Conditions for an energy difference from 2-RDM bounds: 4 electrons in 7 orbitals of triplet formyl cyanide

Triplet formyl cyanide (C₂HNO, SMILES O=CC#N, with its heavy atoms numbered from the left). It lies in the xy plane. Bond lengths in Å: O–C2 1.25; C3–N 1.16. We keep 4 electrons in 7 localized ROHF/6-31G orbitals of the triplet, and freeze the other 24. Filled in the mean field: 1 = πz(C3–N). Half filled: 2 = p(O), 3 = pz(O) − pz(C2) + pz(N). Empty: 4 = πz*(C3–N), 5 = outer πz(O–C2), 6 = outer πz(C3–N), 7 = outer p(O). Outer orbitals lie beyond the valence shells.

H = Σ h_pq E_pq + ½ Σ (pq|rs)(E_pq E_rs − δ_qr E_ps), where E_pq = a_p†a_q + b_p†b_q, and a and b annihilate up and down electrons. Our bounds are for this finite model, defined by these rounded integrals, with h_pq = h_qp, (pq|rs) = (qp|rs) = (rs|pq) and all others zero. Repulsion integrals under 15 were replaced by their mean field. All energies are in millihartree.
h11 = −1489, h22 = −1452, h33 = −1275, h44 = −1042, h55 = −166, h66 = −336, h77 = −8, h13 = 42, h14 = −44, h16 = 118, h27 = 48, h34 = 29, h35 = 95, h36 = 19, h45 = 6, h46 = 23, h56 = 68
(11|11) = 499, (11|22) = 194, (11|33) = 294, (11|44) = 490, (11|55) = 224, (11|66) = 422, (11|77) = 178, (22|22) = 766, (22|33) = 378, (22|44) = 228, (22|55) = 473, (22|66) = 178, (22|77) = 614, (33|33) = 445, (33|44) = 335, (33|55) = 351, (33|66) = 253, (33|77) = 327, (44|44) = 510, (44|55) = 253, (44|66) = 409, (44|77) = 205, (55|55) = 400, (55|66) = 200, (55|77) = 413, (66|66) = 401, (66|77) = 166, (77|77) = 546
(13|13) = 50, (14|14) = 130, (16|16) = 62, (27|27) = 134, (34|34) = 72, (35|35) = 43, (36|36) = 15, (45|45) = 21, (46|46) = 60, (56|56) = 15, (57|57) = 17
(11|13) = 50, (11|16) = −86, (11|34) = −78, (11|36) = −18, (11|45) = 46, (11|46) = 25, (22|13) = −42, (22|14) = 19, (22|27) = −191, (22|34) = 75, (22|35) = −97, (22|45) = −41, (22|56) = 33, (33|13) = −49, (33|16) = −33, (33|27) = −49, (33|34) = 71, (33|35) = −58, (33|45) = −23, (44|13) = 29, (44|14) = 18, (44|15) = 19, (44|16) = −100, (44|34) = −57, (44|35) = −25, (44|36) = −16, (44|45) = 44, (44|56) = −18, (55|13) = −38, (55|14) = 27, (55|16) = −16, (55|27) = −89, (55|34) = 54, (55|35) = −57, (55|45) = −23, (66|13) = 58, (66|14) = −42, (66|16) = −59, (66|34) = −73, (66|36) = −16, (66|45) = 33, (66|46) = 38, (77|13) = −35, (77|14) = 16, (77|27) = −117, (77|34) = 60, (77|35) = −68, (77|45) = −31, (77|56) = 28
(13|14) = −53, (13|16) = −16, (13|34) = −50, (13|45) = 15, (13|46) = 31, (14|15) = 20, (14|34) = 28, (14|36) = 21, (14|46) = −73, (14|56) = −31, (15|46) = −16, (16|34) = 25, (16|36) = 19, (16|45) = −22, (16|46) = −22, (27|34) = −16, (27|35) = 46, (27|45) = 16, (34|35) = −22, (34|45) = −28, (34|46) = −21, (36|46) = −21, (46|56) = 16

Let Δ be the energy of the lowest singlet with 4 electrons less that of the lowest triplet with 4, which is a spin gap within these orbitals. The difference of two lower bounds only estimates Δ. A rigorous window takes each lower bound against the other state's upper bound, so its width is the sum of the two gaps. Which conditions narrow it? The variational 2-RDM (two-electron reduced density matrix) lower bound, or bootstrap, is a semidefinite program. Its unknowns are the one- and two-body moments (expectation values), and it minimizes ⟨H⟩ under conditions that the true state meets. The moments that it finds, the minimizer, need not be those of any state. They can be taken real, and averaged over spin rotations and the changes of orbitals' signs that leave H unchanged. For an open shell, averaging over rotations makes the program smaller but the bound weaker. We start with the sum rules ⟨N⟩ = 4, ⟨E_pq N⟩ = 4⟨E_pq⟩ and ⟨S²⟩ = 2 for the triplet, or ⟨N⟩ = 4, ⟨E_pq N⟩ = 4⟨E_pq⟩ and ⟨S²⟩ = 0 for the singlet, and with ⟨O†O⟩ ≥ 0 for every O that removes two electrons (the P condition), adds two (Q) or moves one (G). At each step we try further conditions, going on to larger ones, up to a limit, if none gains much. We shortlist them by their results, and from that list keep for both states the cheapest that narrows the window at least half as much as the best. Where a cost differs between the states we give the larger.

For orbital 1, say, n1 = E11, m1 = 2 − n1, q1 = n1 − 1, S1 is its spin, and z1, s1 and d1 project on zero, single and double occupation. Numbers are computed in floating point unless they are called proved. Proved bounds are rounded outwards. Unproved energies and gains can be off by 1 in their last digit, as we round them so that they add up. Working uses the printed numbers, an expectation value given without working uses the unrounded moments, and a 0 may be a small number rounded.

The upper bounds come from trial states. Their main configurations are given as the number of electrons in each orbital, with their weights rounded down.
With 4 electrons, the lowest triplet eigenvector is at −3937.247, with 2110000 94.8%, 1111000 2.1%, 0112000 1.7%, 1120000 0.45%, 0121000 0.41%, 1102000 0.06%.
With 4 electrons, the lowest singlet eigenvector is at −3937.235, with 2110000 94.8%, 1111000 2.1%, 0112000 1.7%, 1120000 0.45%, 0121000 0.41%, 1102000 0.06%.
They put Δ at 0.012.

Step 1. P, Q and G leave gaps of 3.484 and 2.128. So the difference of the two lower bounds has an error of +1.356, and the window on Δ has width 5.612.

We look at the triplet. We show a few of the moments, rounded, in units of 10⁻⁴. We mostly pick ones that differ a lot from the trial state's, or that a test below depends on.
moment | meaning | trial state | minimizer
q2 | excess electrons in p(O) | −5 | 46
z1 | πz(C3–N) empty | 227 | 316
q2n5 | excess electrons in p(O) times electrons in outer πz(O–C2) | −4 | −6
S1·S2 | spin correlation of πz(C3–N) and p(O) | 53 | 176
S2·S4 | spin correlation of p(O) and πz*(C3–N) | 46 | 151
E43 | an electron from orbital 3 to πz*(C3–N) | −495 | −582
E41² | a pair from πz(C3–N) to πz*(C3–N) | −2585 | −2860
Against the trial state, the minimizer changes the terms of H that move no electrons by +8.21. Among the others, it saves most on moving a pair from πz(C3–N) to πz*(C3–N) (−3.57), then an electron from orbital 3 to πz*(C3–N) (−2.39), then an electron from πz(C3–N) to πz*(C3–N) (−1.45).

To find the numbered tests, we scan thousands of simple inequalities at the minimizer, and pick a few that it breaks, favouring short ones with a large estimated gain.

(1) The spin of p(O) can couple to πz(C3–N) only while that holds one electron, and S1·S2 is −¾ in a singlet and ¼ in a triplet. So S1·S2 ≤ ¼ s1.
⟨¼ s1 − S1·S2⟩ = ¼(154) − 176 = −137.5, which is impossible. The trial state gives 16.4.

(2) X = q2 + n5, the electrons in p(O) and outer πz(O–C2) less 1, takes integer values, so X² ≥ X.
⟨X⟩ = ⟨q2 + n5⟩ = 46 + 8 = 54
⟨X²⟩ = ⟨1 + n5 − s2 + 2 d5 + 2 q2n5⟩ = 10000 + 8 − 9954 + 2(1) + 2(−6) = 44
⟨½X(X − 1)⟩ = ½(44) − ½(54) = −5, which is impossible. The trial state gives 1.1.

We look at the singlet.
moment | meaning | trial state | minimizer
q2 | excess electrons in p(O) | −4 | 100
q3 | excess electrons in orbital 3 | 66 | −72
q2n7 | excess electrons in p(O) times electrons in outer p(O) | −4 | −8
E41² | a pair from πz(C3–N) to πz*(C3–N) | −2585 | −2792
E61² | a pair from πz(C3–N) to outer πz(C3–N) | −456 | −595
Against the trial state, the minimizer changes the terms of H that move no electrons by +4.09. Among the others, it saves most on moving a pair from πz(C3–N) to πz*(C3–N) (−2.69), then a pair from πz(C3–N) to outer πz(C3–N) (−0.86).

(3) X = q2 + n7, the electrons in p(O) and outer p(O) less 1, takes integer values, so X² ≥ X.
⟨X⟩ = ⟨q2 + n7⟩ = 100 + 9 = 109
⟨X²⟩ = ⟨1 + n7 − s2 + 2 d7 + 2 q2n7⟩ = 10000 + 9 − 9900 + 2(1) + 2(−8) = 95
⟨½X(X − 1)⟩ = ½(95) − ½(109) = −7, which is impossible. The trial state gives 0.

Erdahl's T1 condition is ⟨O†O + OO†⟩ ≥ 0 for any sum O of products of three annihilators. The three-body terms cancel. T2 is like T1, but for products of a creator followed by two annihilators. T2′ extends T2 by letting each of its two squares add its own single annihilators, on any of the same orbitals, to O. Braces limit O to some orbitals. Three sets in braces give the orbitals for each of O's three factors. Doublet or quartet limits O to that spin. We can ask that a few orbitals have a positive reduced density matrix, with only the electron numbers and spins that the other orbitals can complete. Its higher moments are new unknowns, shared with any other condition on those orbitals.
A condition's cost is its number of Lagrange multipliers: one for an equation or inequality, and r(r + 1)/2 for each spin block with r rows, which makes 3724 for P, Q and G. Its gain is the rise in the bound when we add it and solve again.
To search for good orbitals for a type of condition, we estimate the gains of many choices for one state, solve with up to three of the most promising, and list the best for that state. Other candidates may just take the orbitals of a numbered test. In all we solve with 15 conditions, and list 11.
condition | cost | triplet's gain | singlet's gain | error | width
(1) alone | 1 | 0.510 | 0.000 | +0.846 | 5.102
(3) alone | 1 | 0.082 | 0.153 | +1.427 | 5.377
density matrix of {1,2} | 15 | 0.591 | 0.000 | +0.765 | 5.021
density matrix of {2,5} | 15 | 0.121 | 0.118 | +1.353 | 5.373
(2) for every choice of orbitals | 21 | 0.121 | 0.154 | +1.389 | 5.337
(3) for every choice of orbitals | 21 | 0.121 | 0.154 | +1.389 | 5.337
T1 on {2}{1,4}{1,3,4} | 42 | 1.259 | 0.140 | +0.237 | 4.213
T2′ on {1,4} | 81 | 0.000 | 0.001 | +1.357 | 5.611
quartet T2 on {1,3,4}†{1,4,6}{3,4,6} | 171 | 1.394 | 0.359 | +0.321 | 3.859
quartet T2 on {1,3,4,6} | 300 | 1.498 | 0.460 | +0.318 | 3.654
doublet T1 on {1,2,4}{1,2,6}{1,3,4,6} | 595 | 1.684 | 0.839 | +0.511 | 3.089
We keep T1 on {2}{1,4}{1,3,4}, and the gaps become 2.225 and 1.988.

Step 2. The triplet has the larger gap.
moment | meaning | trial state | minimizer
q2 | excess electrons in p(O) | −5 | 27
q3 | excess electrons in orbital 3 | 66 | 14
q2n5 | excess electrons in p(O) times electrons in outer πz(O–C2) | −4 | −6
E41 | an electron from πz(C3–N) to πz*(C3–N) | 24 | 8
E41² | a pair from πz(C3–N) to πz*(C3–N) | −2585 | −2732

The negative eigenvalues of the whole T1 matrix, over spin orbitals, add up to −270 in those units, with most weight on products of the orbitals 134 (34%), 144 (6%), 223 (5%) and 114 (5%). Those of T2 add up to −1051, led by 1†13 (17%), 3†14 (9%), 4†34 (8%) and 1†14 (5%).

(4) An odd number of electrons in outer πz(O–C2) and outer p(O) leaves a net spin. With Y = 2 q2 + n5 + n7 − 1 and T = S5 − S7, Y + 2Tz is odd, so its square is at least 1, and averaging over rotations gives 3Y² + 4T² ≥ 3.
⟨Y²⟩ = ⟨5 − 4 q2 − n5 − n7 − 4 s2 + 2 d5 + 2 d7 + 4 q2n5 + 4 q2n7 + 2 n5n7⟩ = 50000 − 4(27) − 8 − 8 − 4(9973) + 2(0) + 2(2) + 4(−6) + 4(−6) + 2(7) = 9954
⟨T²⟩ = ⟨¾ s5 + ¾ s7 − 2 S5·S7⟩ = ¾(7) + ¾(5) − 2(1) = 7
⟨3Y² + 4T² − 3⟩ = 3(9954) + 4(7) − 30000 = −110, which is impossible. The trial state gives 26.9.

(5) X = q2 + n5 + n7, the electrons in p(O), outer πz(O–C2) and outer p(O) less 1, takes integer values, so X² ≥ X.
⟨X⟩ = ⟨q2 + n5 + n7⟩ = 27 + 8 + 8 = 43
⟨X²⟩ = ⟨1 + n5 + n7 − s2 + 2 d5 + 2 d7 + 2 q2n5 + 2 q2n7 + 2 n5n7⟩ = 10000 + 8 + 8 − 9973 + 2(0) + 2(2) + 2(−6) + 2(−6) + 2(7) = 37
⟨½X(X − 1)⟩ = ½(37) − ½(43) = −3, which is impossible. The trial state gives 0.

We solve with 16 conditions, and list 9.
condition | cost | triplet's gain | singlet's gain | error | width
(5) alone | 1 | 0.026 | 0.061 | +0.272 | 4.126
(5) for every choice of orbitals | 35 | 0.034 | 0.078 | +0.281 | 4.101
density matrix of {2,5,7} | 91 | 0.167 | 0.189 | +0.259 | 3.857
(4) for every choice of orbitals | 105 | 0.137 | 0.254 | +0.354 | 3.822
quartet T2 on {1,3,4}†{1,3,4}{3,4,6} | 171 | 0.250 | 0.219 | +0.206 | 3.744
T2 on {1,3,4} | 423 | 0.774 | 0.843 | +0.306 | 2.596
doublet T1 on {3,4}{1,3,5,6}{1,4,5,6} | 528 | 0.869 | 1.103 | +0.471 | 2.241
T2′ on {1,3,4} | 606 | 0.821 | 0.928 | +0.344 | 2.464
T1 on {2,3}{1,2,4}{1,2,4,6,7} | 808 | 0.331 | 0.591 | +0.497 | 3.291
We keep T2 on {1,3,4}, and the gaps become 1.451 and 1.145. The window is narrower, but the two errors cancel less well than before.

Step 3. The triplet has the larger gap.
moment | meaning | trial state | minimizer
q2 | excess electrons in p(O) | −5 | 33
q3 | excess electrons in orbital 3 | 66 | 23
m1q2 | holes in πz(C3–N) times excess electrons in p(O) | 0 | −16
q2n6 | excess electrons in p(O) times electrons in outer πz(C3–N) | 0 | −10
E43 | an electron from orbital 3 to πz*(C3–N) | −495 | −547

(6) An odd number of electrons in outer πz(O–C2) and outer πz(C3–N) leaves a net spin. With Y = 2 q2 + n5 + n6 − 1 and T = S5 + S6, Y + 2Tz is odd, so 3Y² + 4T² ≥ 3.
⟨Y²⟩ = ⟨5 − 4 q2 − n5 − n6 − 4 s2 + 2 d5 + 2 d6 + 4 q2n5 + 4 q2n6 + 2 n5n6⟩ = 50000 − 4(33) − 8 − 30 − 4(9967) + 2(1) + 2(9) + 4(−6) + 4(−10) + 2(1) = 9920
⟨T²⟩ = ⟨¾ s5 + ¾ s6 + 2 S5·S6⟩ = ¾(7) + ¾(13) + 2(0) = 15
⟨3Y² + 4T² − 3⟩ = 3(9920) + 4(15) − 30000 = −180, which is impossible. The trial state gives 67. Mixing in 180/247 ≈ 73% of the trial state would repair it, so alone it can close at most that much of the gap.

(7) An orbital that is empty or doubly occupied acts as a spin ½ (Anderson's pseudospin), which adding a pair flips. W = ¼[(n1 − 1)(n2 − 1) + (E12² + E21²)] is a product of the pseudospins of πz(C3–N) and p(O). It is ¼ or −¾ if neither is singly occupied, and otherwise 0. So W ≤ ¼(1 − s2).
⟨¼(1 − s2) − W⟩ = ⟨¼ − ¼ q2 − ¼ s2 + ¼ m1q2 − ½ E21²⟩ = 2500 − ¼(33) − ¼(9967) + ¼(−16) − ½(0) = −4, which is impossible. The trial state gives 2.2. So alone it can close at most 4/6.2 ≈ 65% of the gap.

We solve with 21 conditions, and list 11. From a long list like this one we also drop some at random, but never the best of all for that state.
condition | cost | triplet's gain | singlet's gain | error | width
(7) alone | 1 | 0.005 | 0.000 | +0.301 | 2.591
(6) alone | 1 | 0.051 | 0.075 | +0.330 | 2.470
T1 on {2}{2}{5,6,7} | 6 | 0.093 | 0.098 | +0.311 | 2.405
(7) for every choice of orbitals | 42 | 0.005 | 0.000 | +0.301 | 2.591
T1 on {2}{2,7}{2,3,4,5,6} | 101 | 0.154 | 0.220 | +0.372 | 2.222
quartet T2 on {1,3,4}†{1,4,6}{3,4,6} | 171 | 0.117 | 0.048 | +0.237 | 2.431
density matrix of {1,3,4,6} | 507 | 0.610 | 0.707 | +0.403 | 1.279
T2′ on {1,2,3} | 606 | 0.047 | 0.000 | +0.259 | 2.549
T1 on {2,3,4,5,7} | 875 | 0.143 | 0.203 | +0.366 | 2.250
doublet T1 on {2,7}{1,2,3}{1,2,3,4,5,6} | 1176 | 0.177 | 0.228 | +0.357 | 2.191
T2 on {1,2,3,4,6}†{2,4}{1,2,3} | 1865 | 0.248 | 0.373 | +0.431 | 1.975
We keep the density matrix of {1,3,4,6}, and the gaps become 0.841 and 0.438. The window is narrower, but the two errors cancel less well than before.

Step 4. The triplet has the larger gap.
moment | meaning | trial state | minimizer
q2 | excess electrons in p(O) | −5 | 36
q3 | excess electrons in orbital 3 | 66 | 23
m1q2 | holes in πz(C3–N) times excess electrons in p(O) | 0 | −17
q2n5 | excess electrons in p(O) times electrons in outer πz(O–C2) | −4 | −6
E72E53 | electrons from p(O) to outer p(O) and from orbital 3 to outer πz(O–C2) | −187 | −272

(8) This tests a diagonal element of T2 on πz(C3–N) and p(O), with u = E12a2, writing (u,v) for ⟨u†v + vu†⟩.
(u,u) = ⟨½ − ½ q2 − ½ s2 + ½ m1q2⟩ = 5000 − ½(36) − ½(9964) + ½(−17) = −8.5, which is impossible. The trial state gives 4.4.

(9) An odd number of electrons in outer πz(O–C2) and outer p(O) leaves a net spin. With Y = 2 q2 + n5 + n7 − 1 and T = S5 + S7, Y + 2Tz is odd, so 3Y² + 4T² ≥ 3.
⟨Y²⟩ = ⟨5 − 4 q2 − n5 − n7 − 4 s2 + 2 d5 + 2 d7 + 4 q2n5 + 4 q2n7 + 2 n5n7⟩ = 50000 − 4(36) − 8 − 8 − 4(9964) + 2(1) + 2(2) + 4(−6) + 4(−5) + 2(8) = 9962
⟨T²⟩ = ⟨¾ s5 + ¾ s7 + 2 S5·S7⟩ = ¾(6) + ¾(4) + 2(1) = 9.5
⟨3Y² + 4T² − 3⟩ = 3(9962) + 4(9.5) − 30000 = −76, which is impossible. The trial state gives 41. So alone it can close at most 76/117 ≈ 65% of the gap.

We solve with 26 conditions, and list 11.
condition | cost | triplet's gain | singlet's gain | error | width
(9) alone | 1 | 0.104 | 0.057 | +0.356 | 1.118
density matrix of {1,2} | 15 | 0.229 | 0.018 | +0.192 | 1.032
(8) for every choice of orbitals | 42 | 0.087 | 0.017 | +0.333 | 1.175
(9) for every choice of orbitals | 105 | 0.117 | 0.058 | +0.344 | 1.104
T2 on {1,2,3,4}†{2}{1,2,3,4} | 484 | 0.224 | 0.034 | +0.213 | 1.021
doublet T1 on {2,7}{1,2,3,4}{1,2,3,4,5} | 946 | 0.167 | 0.088 | +0.324 | 1.024
density matrices of {1,2,3,4} and {1,2,3,7} | 1014 | 0.320 | 0.130 | +0.213 | 0.829
quartet T2 on {1,3,4,5,6} | 1275 | 0.081 | 0.038 | +0.360 | 1.160
quartet T2 on {2,3,5,7}†{1,3,4,5,7}{2,3,4,5,7} | 1830 | 0.010 | 0.159 | +0.552 | 1.110
T1 on {1,2,3,4,5,7} | 2695 | 0.167 | 0.089 | +0.325 | 1.023
all of T1 | 6958 | 0.236 | 0.143 | +0.310 | 0.900
We keep the density matrix of {1,2}, and the gaps become 0.612 and 0.420.

Step 5. The triplet has the larger gap. The unit is now 10⁻⁵.
moment | meaning | trial state | minimizer
m1n5 | holes in πz(C3–N) times electrons in outer πz(O–C2) | 39 | 125
n5n7 | electrons in outer πz(O–C2) times electrons in outer p(O) | 35 | 64
S1·S2 | spin correlation of πz(C3–N) and p(O) | 533 | 700
S2·S4 | spin correlation of p(O) and πz*(C3–N) | 464 | 592
E72E53 | electrons from p(O) to outer p(O) and from orbital 3 to outer πz(O–C2) | −1873 | −2472

(10) An odd number of electrons in πz(C3–N) and outer p(O) leaves a net spin. With Y = m1 − 2 n5 + n7 − 1 and T = S1 + S7, Y + 2Tz is odd, so 3Y² + 4T² ≥ 3.
⟨Y²⟩ = ⟨1 − m1 + 8 n5 − n7 + 2 z1 + 8 d5 + 2 d7 − 4 m1n5 + 2 m1n7 − 4 n5n7⟩ = 100000 − 7412 + 8(68) − 68 + 2(2287) + 8(9) + 2(5) − 4(125) + 2(54) − 4(64) = 97072
⟨T²⟩ = ⟨¾ s1 + ¾ s7 + 2 S1·S7⟩ = ¾(2838) + ¾(58) + 2(−30) = 2112
⟨3Y² + 4T² − 3⟩ = 3(97072) + 4(2112) − 300000 = −336, which is impossible. The trial state gives 449. So alone it can close at most 336/785 ≈ 43% of the gap.

(11) This tests a diagonal element of T2 on πz(C3–N), outer πz(O–C2) and outer p(O), with u = E75a1.
(u,u) = ⟨n5 − ½ m1n5 + ½ m1n7 − ½ n5n7 − 2 S5·S7⟩ = 68 − ½(125) + ½(54) − ½(64) − 2(11) = −21.5, which is impossible. The trial state gives 2.1.

We solve with 10 conditions, and list 9.
condition | cost | triplet's gain | singlet's gain | error | width
(10) alone | 1 | 0.004 | 0.000 | +0.188 | 1.028
T2 on {7}†{1}{5} | 4 | 0.026 | 0.011 | +0.177 | 0.995
(11) for every choice of orbitals | 210 | 0.025 | 0.005 | +0.172 | 1.002
(10) for every choice of orbitals | 210 | 0.010 | 0.006 | +0.188 | 1.016
T2 on {4,5,7}†{1,3,4,5}{1,3,4,7} | 2880 | 0.092 | 0.044 | +0.144 | 0.896
quartet T2 on {1,2,3,4,5,6}†{1,4,5,6,7}{3,4,5,6,7} | 4095 | 0.119 | 0.130 | +0.203 | 0.783
T2′ on {1,3,4,5,6} | 10455 | 0.260 | 0.187 | +0.119 | 0.585
T2′ on {2,3,4,5,7} | 10455 | 0.299 | 0.162 | +0.055 | 0.571
quartet T2 | 10878 | 0.131 | 0.246 | +0.307 | 0.655
We keep quartet T2 on {1,2,3,4,5,6}†{1,4,5,6,7}{3,4,5,6,7}, and the gaps become 0.493 and 0.290.

Step 6. The triplet has the larger gap.
moment | meaning | trial state | minimizer
q2 | excess electrons in p(O) | −46 | −17
m1q2 | holes in πz(C3–N) times excess electrons in p(O) | −3 | −57
S1·S2 | spin correlation of πz(C3–N) and p(O) | 533 | 703
S2·S4 | spin correlation of p(O) and πz*(C3–N) | 464 | 690
E72E53 | electrons from p(O) to outer p(O) and from orbital 3 to outer πz(O–C2) | −1873 | −2407

(12) An odd number of electrons in πz(C3–N) and outer p(O) leaves a net spin. With Y = m1 + 2 q2 + n7 − 1 and T = S1 + S7, Y + 2Tz is odd, so 3Y² + 4T² ≥ 3.
⟨Y²⟩ = ⟨5 − m1 − 4 q2 − n7 + 2 z1 − 4 s2 + 2 d7 + 4 m1q2 + 2 m1n7 + 4 q2n7⟩ = 500000 − 7388 − 4(−17) − 66 + 2(2277) − 4(99938) + 2(4) + 4(−57) + 2(49) + 4(−51) = 97090
⟨T²⟩ = ⟨¾ s1 + ¾ s7 + 2 S1·S7⟩ = ¾(2834) + ¾(58) + 2(−27) = 2115
⟨3Y² + 4T² − 3⟩ = 3(97090) + 4(2115) − 300000 = −270, which is impossible. The trial state gives 530. So alone it can close at most 270/800 ≈ 34% of the gap.

We solve with 8 conditions, and list 7.
condition | cost | triplet's gain | singlet's gain | error | width
(12) alone | 1 | 0.002 | 0.000 | +0.201 | 0.781
density matrix of {1,2,7} | 91 | 0.043 | 0.020 | +0.180 | 0.720
T1 on {1,2,3,4}{1,2,3,4}{2,3,4,5,6,7} | 2599 | 0.001 | 0.001 | +0.203 | 0.781
quartet T2 on {2,3,4,5,6}†{1,3,4,5,6,7}{2,3,4,5,6,7} | 5565 | 0.003 | 0.036 | +0.236 | 0.744
T2 on {3,4,5,7}†{1,2,7}{2,3,4,5,7} | 6636 | 0.073 | 0.061 | +0.191 | 0.649
T2′ on {2,3,4,5,7} | 10455 | 0.253 | 0.108 | +0.058 | 0.422
quartet T2 | 10878 | 0.012 | 0.116 | +0.307 | 0.655
We keep T2′ on {2,3,4,5,7}, and the gaps become 0.240 and 0.182.

For comparison, P, Q and G would leave 1.040 and 0.501 with all of T1 at a cost of 6958, or 0.103 and 0.023 with all of T2′ at a cost of 74781.

For the member of the multiplet with Sz = S, which S₊ annihilates, instead of the average over rotations, P, Q and G alone would cost 10675 and leave an energy gap of 0.052 for the triplet.

For the conditions that we kept, the Lagrange multipliers write H as a constant plus terms with nonnegative expectation values (a sum-of-squares certificate, too long to print). Rounding them and the trial states, checking in exact arithmetic and rounding the result outwards proves −3937.487 ≤ E(triplet) ≤ −3937.246 and −3937.418 ≤ E(singlet) ≤ −3937.235.
So −0.172 ≤ Δ ≤ 0.252.